Critical couplings of the well (1 + 2r)/(1 + r)⁸, from Birman–Schwinger traces

In the continuum in three dimensions, H = −∇² − g v(r) (ħ = 1, mass ½), with v(r) = (1 + 2r)/(1 + r)⁸. Bound states with ℓ = 0 appear at couplings g₁ < g₂ < …. Bound the first two from the sums Tₙ = Σⱼ gⱼ⁻ⁿ, then repeat for v multiplied by 1/(1 + r)² and for v multiplied by r/(1 + r).

Bounds are rounded outwards (lower ones down, upper ones up). Percentages come from the printed numbers.

At zero energy the reduced radial function obeys f″ = −g v f. Starting from f(∞) = 1, it is regular when the Jost function D(g), its value at r = 0, vanishes. With y = 1 + r and f = Σ(−g)ⁿfₙ, f₀ = 1, the step from v fₙ to fₙ₊₁ turns y^(−p) into y^(2−p)/((p − 1)(p − 2)). With D = Σ(−g)ⁿdₙ:

v f₀ = 2/y⁷ − 1/y⁸
f₁ = 1/(15y⁵) − 1/(42y⁶)
d₁ = 1/15 − 1/42 = 3/70 ≈ 0.04285714
v f₁ = 2/(15y¹²) − 4/(35y¹³) + 1/(42y¹⁴)
f₂ = 1/(825y¹⁰) − 1/(1155y¹¹) + 1/(6552y¹²)
d₂ = 1/825 − 1/1155 + 1/6552 = 899/1801800 ≈ 0.0004989455
v f₂ = 2/(825y¹⁷) − 17/(5775y¹⁸) + 211/(180180y¹⁹) − 1/(6552y²⁰)
f₃ = 1/(99000y¹⁵) − 1/(92400y¹⁶) + 211/(55135080y¹⁷) − 1/(2240784y¹⁸)
d₃ = 1/99000 − 1/92400 + 211/55135080 − 1/2240784 = 3869/1454953500 ≈ 2.659192×10⁻⁶
d₄ ≈ 8.094349×10⁻⁹, d₅ ≈ 1.591584×10⁻¹¹, d₆ ≈ 2.186934×10⁻¹⁴

Decimals are shown rounded, and later steps use unrounded values. D is the determinant Π(1 − g/gⱼ) of a positive kernel, so T₁ = d₁, T₂ = d₁T₁ − 2d₂, and so on by Newton's identities:

T₂ = 9/4900 − 899/900900 = 529/630630 ≈ 0.0008388437
T₃ = 529/14714700 − 899/42042000 + 3869/484984500 = 85721/3802278480 ≈ 0.00002254464
T₄ ≈ 9.6619886×10⁻⁷ − 4.1853729×10⁻⁷ + 1.1396535×10⁻⁷ − 3.237740×10⁻⁸ ≈ 6.292495×10⁻⁷
T₅ ≈ 1.768261×10⁻⁸, T₆ ≈ 4.975766×10⁻¹⁰

Positivity means Tₙ^(−1/n) < g₁ < Tₙ₋₁/Tₙ. By Bonferroni's inequalities, the first zero of D cut off at order n is a lower bound for odd n and an upper one for even n. A validated node count gives 35.5246946 < g₁ < 35.5246947, and brackets give each printed bound's relative error, from the middle of that interval.

n | Tₙ^(−1/n) | Tₙ₋₁/Tₙ | zero at order n
1 | 23.3 (34%) | none | 23.3 (34%)
2 | 34.52 (2.8%) | 51.1 (44%) | none
3 | 35.39 (0.38%) | 37.3 (5.0%) | 34.84 (1.9%)
4 | 35.505 (0.055%) | 35.83 (0.86%) | 35.579 (0.15%)
5 | 35.5214 (0.0093%) | 35.586 (0.17%) | 35.5220 (0.0076%)
6 | 35.52412 (0.0016%) | 35.538 (0.037%) | 35.524791 (0.00027%)

Four traces also define a 2×2 Ritz problem, (T₁ − gT₂)(T₃ − gT₄) = (T₂ − gT₃)², or g² − 411.4358g + 13407.76 = 0. Its roots G₁ ≈ 35.68234 and G₂ ≈ 375.75 give g₁ ≤ 35.69, 1.8 times closer than T₃/T₄, and g₂ ≤ 376. Taking G₂⁻⁴ ≈ 5.02×10⁻¹¹ out of T₄ raises that trace's bound from 35.50538 to g₁ ≥ 35.50609, which removes 3.7% of its error. Taking G₁⁻² ≈ 0.00078540 out of T₂ gives g₂ ≥ 136, which is 18% below the node count's g₂ ≈ 165.90.

For v multiplied by 1/(1 + r)²:
v f₀ = 2/y⁹ − 1/y¹⁰
f₁ = 1/(28y⁷) − 1/(72y⁸)
d₁ = 1/28 − 1/72 = 11/504 ≈ 0.02182540
v f₁ = 1/(14y¹⁶) − 4/(63y¹⁷) + 1/(72y¹⁸)
f₂ = 1/(2940y¹⁴) − 1/(3780y¹⁵) + 1/(19584y¹⁶)
d₂ = 1/2940 − 1/3780 + 1/19584 = 1823/14394240 ≈ 0.0001266479
d₃ ≈ 3.337534×10⁻⁷, d₄ ≈ 5.002288×10⁻¹⁰
T₂ = 121/254016 − 1823/7197120 = 43/192780 ≈ 0.0002230522
T₃ = 473/97161120 − 20053/7254696960 + 1020973/1019687961600 ≈ 3.105322×10⁻⁶
T₄ ≈ 6.777489×10⁻⁸ − 2.824909×10⁻⁸ + 7.284301×10⁻⁹ − 2.000915×10⁻⁹ ≈ 4.480919×10⁻⁸
Then g² − 811.1456g + 51235.39 = 0, so 68.733 ≤ g₁ ≤ 69.05 and, from T₂, 274 ≤ g₂ ≤ 743.

For v multiplied by r/(1 + r):
v f₀ = 2/y⁷ − 3/y⁸ + 1/y⁹
f₁ = 1/(15y⁵) − 1/(14y⁶) + 1/(56y⁷)
d₁ = 1/15 − 1/14 + 1/56 = 11/840 ≈ 0.01309524
v f₁ = 2/(15y¹²) − 12/(35y¹³) + 19/(60y¹⁴) − 1/(8y¹⁵) + 1/(56y¹⁶)
f₂ = 1/(825y¹⁰) − 1/(385y¹¹) + 19/(9360y¹²) − 1/(1456y¹³) + 1/(11760y¹⁴)
d₂ = 1/825 − 1/385 + 19/9360 − 1/1456 + 1/11760 = 1081/25225200 ≈ 0.00004285397
d₃ ≈ 6.237917×10⁻⁸, d₄ ≈ 5.111248×10⁻¹¹
T₂ = 121/705600 − 1081/12612600 = 577/6726720 ≈ 0.00008577732
T₃ = 577/513676800 − 1081/1926288000 + 320197/1711025316000 ≈ 7.492289×10⁻⁷
T₄ ≈ 9.8113314×10⁻⁹ − 3.6758987×10⁻⁹ + 8.168700×10⁻¹⁰ − 2.044499×10⁻¹⁰ ≈ 6.747853×10⁻⁹
Then g² − 1379.489g + 140455.9 = 0, so 110.335 ≤ g₁ ≤ 110.71 and, from T₂, 489 ≤ g₂ ≤ 1269.

In these two cases node counts give g₁ ≈ 68.765 and 110.370, and g₂ ≈ 331.46 and 583.48, so g₂/g₁ goes from 4.67 to 4.82 and 5.29. Bargmann's 1/T₁ now falls short of g₁ by 33% and 31%, and T₂^(−1/2) by 2.6% and 2.2%.